Three electrons on a ring with a sideways force

Three electrons (ħ = m = 1) move in the continuum on a ring of circumference 10, with −5 ≤ x ≤ 5, in the potential v(x) = −cos(πx/5). They have the softened Coulomb repulsion w(r) = 1/√(r² + 0.25) along the chord r = (10/π)|sin(πΔx/10)|. E is the lowest doublet without flux. What does a flux Φ of half a quantum do?

Bounds, including those on w and one-electron levels, are rounded outwards (lower ones down, upper ones up). Gaps come from the printed numbers.

The lowest one-electron levels are:
Φ | orbital | free wavenumber | energy to first order in v | certified at least
0 | 1 | 0 | 0 + 0 | −0.699
0 | 2, 3 | ±(1/5)π | 0.197 + 0 ± 0 | −0.125, 0.378
0 | 4, 5 | ±(2/5)π | 0.790 + 0 ± 0 | 0.858, 1.047
½ | 1, 2 | ±(1/10)π | 0.049 + 0 ± 0.500 | −0.699, −0.126
½ | 3, 4 | ±(3/10)π | 0.444 + 0 ± 0 | 0.391, 0.768
Dropping w gives E ≥ −2 × 0.699 − 0.125 = −1.523, and w ≥ w(10/π) ≥ 0.310 for each of three pairs raises that to −0.593.

A preliminary trial state gives E ≤ 0.69. Bazley's inequality w ≥ P[P(w + c)⁻¹P]⁻¹P − c holds for any projection P and shift c > 0. If P keeps the orbital products with energy under the cutoff 0.69 + 3c, all others stay at or above 0.69, and a finite matrix gives the bound. Projected singly, the pairs in the orbitals (1,1,2), even or odd under exchange, would trade means for harmonic means:
pair | number | ⟨w⟩ | 1/⟨1/(w + 0.2)⟩ − 0.2
(1,1) even | 1 | 1.096 | 0.900
(1,2) odd | 1.5 | 0.823 − 0.246 ≈ 0.577 | 0.522
(1,2) even | 0.5 | 0.823 + 0.246 ≈ 1.069 | 0.871
First order is about −1.523 + 1.096 + 1.5 × 0.577 + 0.5 × 1.069 ≈ 0.973. The cutoff 1.29 keeps 31 doublets and gives 0.638. The best trial state's main configurations in the first eight orbitals have these uncertified weights.
orbitals | energy | in that matrix's lowest state | in the best trial state
(1,1,2) | −2 × 0.699 − 0.125 = −1.523 | 0.7933 | 0.7571
(1,2,3) | −0.699 − 0.125 + 0.378 = −0.446 | 0.1199 | 0.1352
(1,1,4) | −2 × 0.699 + 0.858 = −0.540 | 0.0743 | 0.0824
(1,3,4) | −0.699 + 0.378 + 0.858 = 0.537 | 0.0032 | 0.0058
(2,2,4) | −2 × 0.125 + 0.858 = 0.608 | 0.0035 | 0.0051
(2,3,3) | −0.125 + 2 × 0.378 = 0.631 | 0.0032 | 0.0044
(1,2,5) | −0.699 − 0.125 + 1.047 = 0.223 | 0.0018 | 0.0023
all others | – | 0.0008 | 0.0077

Rayleigh–Ritz gives upper bounds, and gaps are relative to w's effect, 2.20.
c | cutoff | states | lower | upper | gap | time
0.2 | 1.29 | 31 | 0.638 | 0.698 | 2.7% | 60 ms
0.7 | 2.79 | 79 | 0.664 | 0.681 | 0.77% | 70 ms
2 | 6.69 | 272 | 0.6736 | 0.6767 | 0.14% | 0.14 s
5 | 15.69 | 988 | 0.67560 | 0.67594 | 0.015% | 0.99 s
So 0.67560 ≤ E ≤ 0.67594. The trial state has ⟨Σw⟩ ≈ 1.91 and largest natural occupations 1.913, 0.998, 0.071, 0.014.

The same method encloses the other states.
state | bound without w | main orbitals and weight | lower | upper | minus E
lowest quartet at Φ = 0 | −0.446 | (1,2,3), 90% | 1.074856 | 1.074871 | [0.398916, 0.399271]
lowest doublet at Φ = ½ | −1.524 | (1,1,2), 74% | 0.66678 | 0.66711 | [−0.00916, −0.00849]
lowest quartet at Φ = ½ | −0.434 | (1,2,3), 92% | 1.108593 | 1.108609 | [0.432653, 0.433009]
The flux lowers the ground state by between 0.00849 and 0.00916. The ground state is a doublet at both fluxes.

Other repulsions give:
w | ground state at Φ = 0 | at Φ = ½ | shift
0.1/√(r² + 0.25) | doublet [−1.27532, −1.27524] | doublet [−1.27633, −1.27624] | [−0.00109, −0.00092]
0.25/√(r² + 0.25) | doublet [−0.91686, −0.91653] | doublet [−0.91840, −0.91807] | [−0.00187, −0.00121]
0.5/√(r² + 0.25) | doublet [−0.34963, −0.34879] | doublet [−0.35260, −0.35175] | [−0.00381, −0.00212]
1.5/√(r² + 0.25) | doublet [1.56633, 1.56727] | doublet [1.54742, 1.54830] | [−0.01985, −0.01803]